How much charge puts SN²²⁺'s 4fφ level at −12.5?

An electron in ℝ³ has H = −½Δ − λ(16/r_A + 7/r_B) in atomic units, with A and B fixed 0.2 apart. 4fφ is the lowest level with axial angular momentum 3. We enclose the coupling λ at which its energy is −12.5.

Bounds are rounded outwards (lower ones down, upper ones up), and the denominator ⟨P·WP⟩ is rounded down. Gaps come from the printed bounds.

Put ξ = (r_A+r_B)/0.2, η = (r_B−r_A)/0.2 and ψ = (x+iy)³e^(−0.5ξ)P(ξ,η), with AB along z. Times 2r_Ar_B, the equation becomes LP = λWP, with W = 4.6ξ + 1.8η ≥ 2.8 and
LP = −(ξ²−1)(P_ξξ − P_ξ) − 8ξ(P_ξ − 0.5P) − (1−η²)(P_ηη − 0.25P) + 8ηP_η.
L is symmetric for the weight [(ξ²−1)(1−η²)]³e^(−ξ), under which ξ and η are independent, with ⟨ξ⟩ = 266/37, ⟨ξ²⟩ = 2165/37, ⟨ξ³⟩ = 19714/37, ⟨ξ⁴⟩ = 198773/37, ⟨η²⟩ = 1/9, ⟨η⁴⟩ = 1/33, ⟨η⁶⟩ = 5/429 and ⟨η⁸⟩ = 7/1287.

λ is the lowest eigenvalue of this problem, and Temple's bound needs a floor ρ under the second. The values of 1/λ are the eigenvalues of the attraction relative to −½Δ + 12.5. For one charge Z they are (1/5)Z times 1/4 (once), 1/5, 1/6, …, from hydrogen's levels at m = 3. By Weyl's inequality, the sum's second is at most A's second plus B's first. So 1/λ₂ ≤ (16/5)(1/5) + (7/5)(1/4), and ρ = 100/99 will do. Adding the two top ones already gives λ ≥ 20/23.

L acts as
L(1) = 0.25 + 4ξ − 0.25η²,
L(η) = 8.25η + 4ξη − 0.25η³,
L(η²) = −2 + 18.25η² + 4ξη² − 0.25η⁴,
L(ξ) = −1 − 7.75ξ + 5ξ² − 0.25ξη²,
so P = 150 + ξ + 30η + 5η² has LP = 26.5 + 592.25ξ + 247.5η + 5ξ² + 120ξη + 53.75η² + 19.75ξη² − 7.5η³ − 1.25η⁴ and WP = 690ξ + 270η + 4.6ξ² + 139.8ξη + 54η² + 23ξη² + 9η³.
Then ⟨P·LP⟩/⟨P·WP⟩ ≈ 733732.7/838326.1, the mean, is between 0.87523 and 0.87524, so λ ≤ 0.87524. The residual f = LP − 0.88WP is
26.5 − 14.95ξ + 9.9η + 0.952ξ² − 3.024ξη + 6.23η² − 0.49ξη² − 15.42η³ − 1.25η⁴.
Averaged over η, f² is about 742.34 − 818.80ξ + 277.86ξ² − 28.568ξ³ + 0.90630ξ⁴, and its exact coefficients give ⟨f²⟩ ≤ 762. The variance is at most ⟨f²/W⟩/⟨P·WP⟩, and W ≥ 2.8 puts that under 762/(2.8×838326.1) ≤ 0.000325. Temple's bound, mean − variance/(ρ − mean), is λ ≥ 0.87523 − 0.000325/(100/99 − 0.87524) ≥ 0.8728.

Goerisch's device recovers what W ≥ 2.8 wastes: for any polynomial w, ⟨f²/W⟩ ≤ 2⟨fw⟩ − ⟨Ww²⟩ + ⟨(f−Ww)²⟩/2.8. From 273 at w = 0, the best w of degrees (0,1) in ξ and η gives 90.6 (λ ≥ 0.87442), (1,2) gives 29.3 (λ ≥ 0.87497), (1,4) gives 29.0 (λ ≥ 0.87497), (2,6) gives 25.0 (λ ≥ 0.87500) and (4,8) gives 23.7 (λ ≥ 0.87502).

At w = 0, dropping any term but the 150 from 150 + ξ + 30η + 5η² leaves [0.852, 0.877] without 30η, [0.8724, 0.8753] without 5η² and [0.8719, 0.8753] without ξ.

Lehmann's method maximizes Temple's bound over all P of given degrees in ξ and η, still with ρ = 100/99. The small w has the same degrees as P, and the large w, which the gap refers to, one more in ξ and two more in η. Each row raises whichever degree turns out to help more.
degrees | λ ≥ (small w) | λ ≥ (large w) | λ ≤ | gap/λ | time
(0,0) | 0.8534 | 0.8734 | 0.8763 | 0.33% | 2 ms
(0,1) | 0.87449 | 0.87509 | 0.87525 | 0.018% | 3 ms
(1,1) | 0.874816 | 0.875159 | 0.875226 | 0.0077% | 7 ms
(1,2) | 0.875153 | 0.875194 | 0.875216 | 0.0025% | 10 ms
(2,2) | 0.8751963 | 0.8752076 | 0.8752142 | 0.00075% | 30 ms
(3,2) | 0.8752066 | 0.8752114 | 0.8752139 | 0.00029% | 40 ms
(4,2) | 0.8752096 | 0.8752127 | 0.8752139 | 0.00014% | 60 ms
(5,2) | 0.87521070 | 0.87521321 | 0.87521381 | 6.9×10⁻⁵% | 0.1 s
(5,3) | 0.87521311 | 0.87521343 | 0.87521378 | 4.0×10⁻⁵% | 0.2 s

By scaling, charges 16 and 7 at the distance 0.2λ have the energy (−12.5)/λ². By the virial theorem, distance times energy falls as they part, so SN²²⁺ at 0.2 has 4fφ below (−12.5)/0.875214 ≤ −14.28.